Free energy of the Ising antiferromagnet in a field on the diamond lattice

The infinite diamond lattice has sites A and B in each cell (x,y,z). The bonds are A–B, A–B(−1,0,0), A–B(0,−1,0), A–B(0,0,−1) and their translates, where a bare letter means cell 0. Each site has a spin + or −, and δᵢⱼ is 1 for equal spins and 0 otherwise, while uᵢ is 1 for + and 0 for −. The Boltzmann weight has a factor (2/3)^δᵢⱼ for each bond and 3^uᵢ for each site. Up to a shift of the energy's zero, that is H = −ΣJσᵢσⱼ − hΣσᵢ with βJ = −0.203 and βh = 0.549. Z sums these weights on a box of N sites with free boundaries. Bound p = lim (ln Z)/N, which is −βf per site.

Bounds are rounded outwards (lower ones down, upper ones up). Gaps and percentages come from the printed numbers.

Give the states +, − independent probabilities (11/17, 6/17) on every site. By Gibbs–Bogoliubov, p is at least any state's entropy plus its mean log weight, here 0.6492 + 1.0865 ln(2/3) + (11/17) ln 3, so p ≥ 0.9195.

Order the sites by z, then y, then x, then letter, and write the weight as a product of one factor W per site, which depends on that site and on a few earlier ones, its shield. Summing over the last site turns its W into a number R(shield), and so on backwards, so each site multiplies Z by between min R and max R. Moving a positive factor from some sites in one W to their translates in another leaves p unchanged, and can make R more even. Each site is numbered 0, and its shield 1, 2, … is the first k of its list, but always includes those before the semicolon, with which it interacts.
A: B(−1,0,0), B(0,−1,0), B(0,0,−1); B(1,−1,0), B(0,1,−1), B(1,0,−1), B(1,1,−1), B(2,−1,0), B(0,2,−1), B(−1,2,−1), B(−1,1,−1)
B: A; B(1,−1,0), B(0,1,−1), B(1,0,−1), B(−1,0,0), B(1,1,−1), B(2,−1,0), B(0,2,−1), B(0,−1,0), B(−1,2,−1), B(−1,1,−1)

With nothing moved, only the sites that interact with site 0 matter.
A: W = (2/3)^(δ₀₁ + δ₀₂ + δ₀₃) · 3^u₀, so R(+++) = 8/9 + 1 = 17/9, R(++−) = R(+−+) = R(−++) = 4/3 + 2/3 = 2, R(+−−) = R(−+−) = R(−−+) = 2 + 4/9 = 22/9, R(−−−) = 3 + 8/27 = 89/27.
B: W = (2/3)^δ₀₁ · 3^u₀, so R(+) = 2 + 1 = 3, R(−) = 3 + 2/3 = 11/3.
Hence 17/9 × 3 ≤ e^(2p) ≤ 89/27 × 11/3, and 0.867 ≤ p ≤ 1.247.

At k = 1, move factors from 1 of A to 0 of B; 2 of A to 0 of B; 3 of A to 0 of B and 1 of B to 0 of A.
A: W = (2/3)^(δ₀₁ + δ₀₂ + δ₀₃) · 3^u₀ · (13/11)^(u₁ + u₂ + u₃) · (8/9)^u₀, so R(+++) = 1.304 + 1.651 = 2.955, R(++−) = R(+−+) = R(−++) = 1.655 + 0.931 = 2.586, R(+−−) = R(−+−) = R(−−+) = 2.101 + 0.525 = 2.626, R(−−−) = 2.667 + 0.296 = 2.963.
B: W = (2/3)^δ₀₁ · 3^u₀ · (11/13)^(3u₀) · (9/8)^u₁, so R(+) = 1.363 + 1.125 = 2.488, R(−) = 1.817 + 0.667 = 2.484.
Hence, rounding outwards, 2.586 × 2.484 ≤ e^(2p) ≤ 2.963 × 2.489, and 0.929 ≤ p ≤ 1.000.

Next, arbitrary moved factors are optimized for each side separately, the lower one by a local search. The upper bound is then the Markov entropy decomposition, which replaces the entropy per site by that of a site given its shield. Gaps are relative to Δ = p − 0.8370, the gain over uniformly random states, which is 0.116 at the midpoint of the best bounds.
k | shield states | p ≥ | p ≤ | gap/Δ | time
1 | 10 | 0.932 | 0.998 | 57% | 0.09 s
2 | 12 | 0.934 | 0.972 | 33% | 0.1 s
3 | 16 | 0.940 | 0.972 | 28% | 0.1 s
4 | 32 | 0.9496 | 0.9575 | 6.8% | 0.1 s
5 | 64 | 0.9498 | 0.9565 | 5.8% | 0.1 s
7 | 256 | 0.9521 | 0.9553 | 2.8% | 0.2 s
9 | 1,024 | 0.9523 | 0.9544 | 1.8% | 2 s
11 | 4,096 | 0.95286 | 0.95384 | 0.84% | 37 s

Adding B(1,−1,0) for A and B(1,0,−1) for B at k = 4 divides the gap by 4.1, while adding B(0,1,−1) for B at k = 3 removes 16% of it. The Bethe approximation, 0.95316, is not excluded by the bounds. At k = 7, the upper bound is 1.247 with nothing moved, 0.9978 with one-site factors, 0.9571 with pairs and 0.9553 with triples, as with all factors.

The local distribution that attains the k = 11 upper bound has, uncertified, ⟨δᵢⱼ⟩ = 0.451 and ⟨uᵢ⟩ = 0.636, against 0.543 and 0.647 in the product state. With the weight 3^(uᵢ) changed to w^(uᵢ), w = 30/11 gives p ≤ 0.89376 and w = 33/10 gives p ≤ 1.01505. As p is convex in ln w, with slope ⟨uᵢ⟩, chords to p ≥ 0.95286 prove 0.620 ≤ ⟨uᵢ⟩ ≤ 0.653, averaged over sites.